Bound states of a network with six attractive vertices and one lead

The wires are BD, CG, DF, EH, GI, HJ of length 1; AB, AC, AI, BE, FG, IJ of length 2. A half-infinite lead starts at F. A continuous ψ has the energy ∫ψ′² + Σαψ(vertex)², with α = −1 at D, E and J; α = −1/2 at A, C and H; α = 0 at B, F, G and I. Count the levels λ = −κ² below the continuum, and bound them.

Bounds on λ and κ are rounded outwards (lower ones down, upper ones up), and for the supersolution κ coth κℓ is rounded down and κ/sinh κℓ up. Percentages and factors come from the printed bounds, and are rounded up.

For given vertex values, named after the vertices, the least energy is approached with ψ linear on the wires and nearly constant on the leads:

A² + 2B² + C² + D² + E²/2 + 3F²/2 + 5G²/2 + 3H²/2 + 2I² + J²/2 − AB − AC − AI − 2BD − BE − 2CG − 2DF − 2EH − FG − 2GI − 2HJ − IJ
= (C − A/2 − G)² + (D − B − F)² + (1/2)(E − B − 2H)² + (1/2)(F − 2B − G)² − (1/2)(H + 2B + 2J)² + (5/2)(J + 4B/5 − I/5)² + (3/4)(A − 2B/3 − 2G/3 − 2I/3)² − (43/30)(B + 40G/43 − 2I/43)² + (82/43)(G − 30I/41)² + (45/82)I².

With two negative squares, there are exactly two negative levels.

Cutting every wire at its midpoint lowers all levels, and forcing ψ = 0 at a vertex's neighbours raises the lowest. Either way, each attractive vertex is left at the centre of a star, whose κ solves one equation.

vertex | cut star | pinned star
A | κ[3 tanh(κ)] = 1/2, κ ≤ 0.42 | unbound: Σ1/ℓ = 3/2 ≥ 1/2
C | κ[tanh(κ/2) + tanh(κ)] = 1/2, κ ≤ 0.602 | unbound: Σ1/ℓ = 3/2 ≥ 1/2
D | κ[2 tanh(κ/2)] = 1, κ ≤ 1.044 | unbound: Σ1/ℓ = 2 ≥ 1
E, J | κ[tanh(κ/2) + tanh(κ)] = 1, κ ≤ 0.888 | unbound: Σ1/ℓ = 3/2 ≥ 1
H | κ[2 tanh(κ/2)] = 1/2, κ ≤ 0.723 | unbound: Σ1/ℓ = 2 ≥ 1/2

So λ₁ ≥ −1.09. No pinned star binds, though the network does.

For given vertex values, the least energy plus κ²∫ψ² is a quadratic form. Its matrix Q has the diagonal α + κ×(leads) + Σκ coth κℓ and the off-diagonals −κ/sinh κℓ. At κ = 0.73, (κ coth κℓ, κ/sinh κℓ) is (1.171, 0.917) for ℓ = 1; (0.813, 0.359) for ℓ = 2. Rounded down and applied to (10, 24, 8, 23, 116, 9, 9, 115, 19, 115), Q gives

A: 1.939×10 − 0.359×(24 + 8 + 19) = 1.081
B: 2.797×24 − 0.359×(10 + 116) − 0.917×23 = 0.803
C: 1.484×8 − 0.359×10 − 0.917×9 = 0.029
D: 1.342×23 − 0.917×(24 + 9) = 0.605
E: 0.984×116 − 0.359×24 − 0.917×115 = 0.073
F: 2.714×9 − 0.917×23 − 0.359×9 = 0.104
G: 3.155×9 − 0.917×(8 + 19) − 0.359×9 = 0.405
H: 1.842×115 − 0.917×(116 + 115) = 0.003
I: 2.797×19 − 0.359×(10 + 115) − 0.917×9 = 0.015
J: 0.984×115 − 0.917×115 − 0.359×19 = 0.884

Such a positive vector with no negative row (a supersolution) makes Q positive semidefinite, so λ₁ ≥ −0.5329. In general Q has one negative pivot for each level below −κ². Take the pivots from A to J.

At κ = 0.727 they are 1.93, 2.73, 1.41, 1.03, 0.920, 1.88, 2.48, 0.920, 2.34, 0.0038, and at 0.726 the negative one is J's −0.00093, so −0.5286 ≤ λ₁ ≤ −0.5270.
At κ = 0.341 they are 1.23, 2.01, 0.923, 0.591, 0.416, −0.020, 24.9, 2.25, 1.04, 0.0098, and at 0.34 the negative ones are F's −0.028 and J's −0.0068, so −0.11629 ≤ λ₂ ≤ −0.11560.

Against those upper bounds, κ² of the deepest cut stars overstates the binding energies by at most a factor of 2.1 and a factor of 6.9, and the supersolution, with κ set just above the numerical ground state's, overstates the first by at most 1.2%.

With R the inverse of the zero-energy form's matrix, changing one α by −1/Rᵥᵥ makes that form singular, and a level passes through zero.

vertex | α | Rᵥᵥ | the count becomes
A | −1/2 | 2 | 3 for α < −1
B | 0 | 22/45 | 3 for α < −45/22 ≈ −2.05
C | −1/2 | 4 | 3 for α < −3/4
D | −1 | 9/10 | 3 for α < −19/9 ≈ −2.11
E | −1 | 88/45 | 3 for α < −133/88 ≈ −1.51
F | 0 | 11/90 | 3 for α < −90/11 ≈ −8.18
G | 0 | 3/2 | 3 for α < −2/3
H | −1/2 | −2/5 | 1 for α ≥ 2
I | 0 | 82/45 | 3 for α < −45/82 ≈ −0.549
J | −1 | 52/45 | 3 for α < −97/52 ≈ −1.87